The transverse-field Ising model on an 8-site fragment of the face-centred cubic lattice, at Γ = 2

With Pauli matrices on 8 sites, H = C − Γ Σ Xᵢ and C = Σ J ZᵢZⱼ over 15 bonds:
J = 1 on 1–2, 1–5, 2–3, 2–5, 2–6, 3–4, 3–5, 3–6, 4–6, 5–6, 5–7, 5–8, 6–7, 6–8, 7–8
Bound the lowest energy E₀.

Bounds are rounded outwards (lower ones down, upper ones up), and the values g(b) are rounded down before they are summed. Errors come from the printed bounds.

C is least, −7, in 4 configurations, such as {2,4,5,7} down, which frustrates 2–5, 3–6, 5–7, 6–8. So −7 − 8×2 = −23 ≤ E₀ ≤ −16, the energy with every X = 1. Give each site half of its bonds' energy, of size at most ½Σ|J|. Xᵢ anticommutes with that, so E₀ ≥ −2×√(2² + 1²) − 2×√(2² + 1.5²) − 2×√(2² + 2²) − 2×√(2² + 3²) ≥ −22.341. That ignores frustration. Sharing out only 0.5C, and bounding the rest by C's minimum, E₀ ≥ −0.5×7 − 2×√(2² + 0.5²) − 2×√(2² + 0.75²) − 2×√(2² + 1²) − 2×√(2² + 1.5²) ≥ −21.368.

No off-diagonal element is positive, so E₀ ≥ min Hψ/ψ over configurations, for any ψ > 0 (Barta). Take ψ = r^(C/2) with r = 0.83. If flipping site i raises C by 2bᵢ, then Hψ/ψ = Σ g(bᵢ) with g(b) = −b/2 − 2×0.83ᵇ, which is at least −3.654 at b = 6, −2.95 at 4, −2.644 at 3, −2.378 at 2, −2.16 at 1, −2 at 0, −1.91 at −1, −1.904 at −2, −1.998 at −3, −2.215 at −4, −3.118 at −6. The worst configuration at each value of C:
C | configurations | down spins of the worst | Hψ/ψ
−7 | 4 | {2,4,5,7} | 6g(2) + 2g(1) ≥ −18.588
−5 | 20 | {2,4,5} | g(4) + 4g(2) + g(0) + 2g(−1) ≥ −18.282
−3 | 72 | {1,3,7} | g(4) + g(3) + g(2) + 3g(0) + g(−1) + g(−2) ≥ −17.786
−1 | 50 | {4,5} | g(6) + g(2) + 2g(0) + 2g(−1) + 2g(−2) ≥ −17.66
1 | 40 | {2,7} | g(4) + g(3) + g(0) + g(−1) + 4g(−2) ≥ −17.12
3 | 40 | {1,3} | g(4) + g(2) + 2g(0) + g(−2) + 2g(−3) + g(−4) ≥ −17.443
5 | 8 | {1,7} | g(3) + g(2) + g(−1) + 3g(−2) + 2g(−4) ≥ −17.074
7 | 12 | {2} | g(4) + g(0) + 2g(−2) + 2g(−3) + 2g(−4) ≥ −17.184
9 | 4 | {7} | g(3) + g(−1) + 2g(−2) + 4g(−4) ≥ −17.222
11 | 4 | {1} | g(2) + 2g(−2) + 2g(−3) + 2g(−4) + g(−6) ≥ −17.73
15 | 2 | {} | 2g(−2) + 2g(−3) + 2g(−4) + 2g(−6) ≥ −18.47
So Barta's bound is E₀ ≥ −18.588.

The eigenvector certifies −17.34213 ≤ E₀ ≤ −17.34212. It has mean X ≈ 0.93, and weight ≈ 0.068 on the 4 minima of C. Optimized Barta and Rayleigh bounds, with sizes counted after symmetry, and errors from that upper end relative to the 1.34212 that it gains below −16:
  log ψ ∝ C (1 parameter): −18.572 (92%) and −17.311 (2.3%)
  a weight per bond (8 parameters): −18.067 (54%) and −17.323 (1.4%)
  + ZᵢZⱼ at distance 2 (12 parameters): −17.509 (12%) and −17.3411 (0.076%)
  + all ZᵢZⱼ (13 parameters): −17.479 (10%) and −17.34156 (0.042%)
  + any function of each bᵢ (20 parameters): −17.373 (2.3%) and −17.34207 (<0.01%)
Minimizing ⟨H⟩ subject only to ⟨O†O⟩ ≥ 0 needs no enumeration. It gives −17.406 (4.8%; 43 moments) with O spanned by 1 and single Paulis, −17.406 (4.8%; 97 moments) with bond ZZ too and −17.34246 (0.025%; 512 moments, 0.4 s) with all bond strings.

The two simple lower bounds at other fields, each retuned, with wC shared out among the sites and the rest bounded by C's minimum:
Γ | w | anticommutation ≥ | r | Barta ≥ | E₀ ≤
0.25 | 0.05 | −8.81 | 0.574 | −7.79 | −7.21
1 | 0.25 | −14.19 | 0.744 | −11.81 | −10.28
3 | 0.75 | −28.56 | 0.8722 | −25.93 | −24.97
10 | 1 | −81.61 | 0.954 | −80.69 | −80.34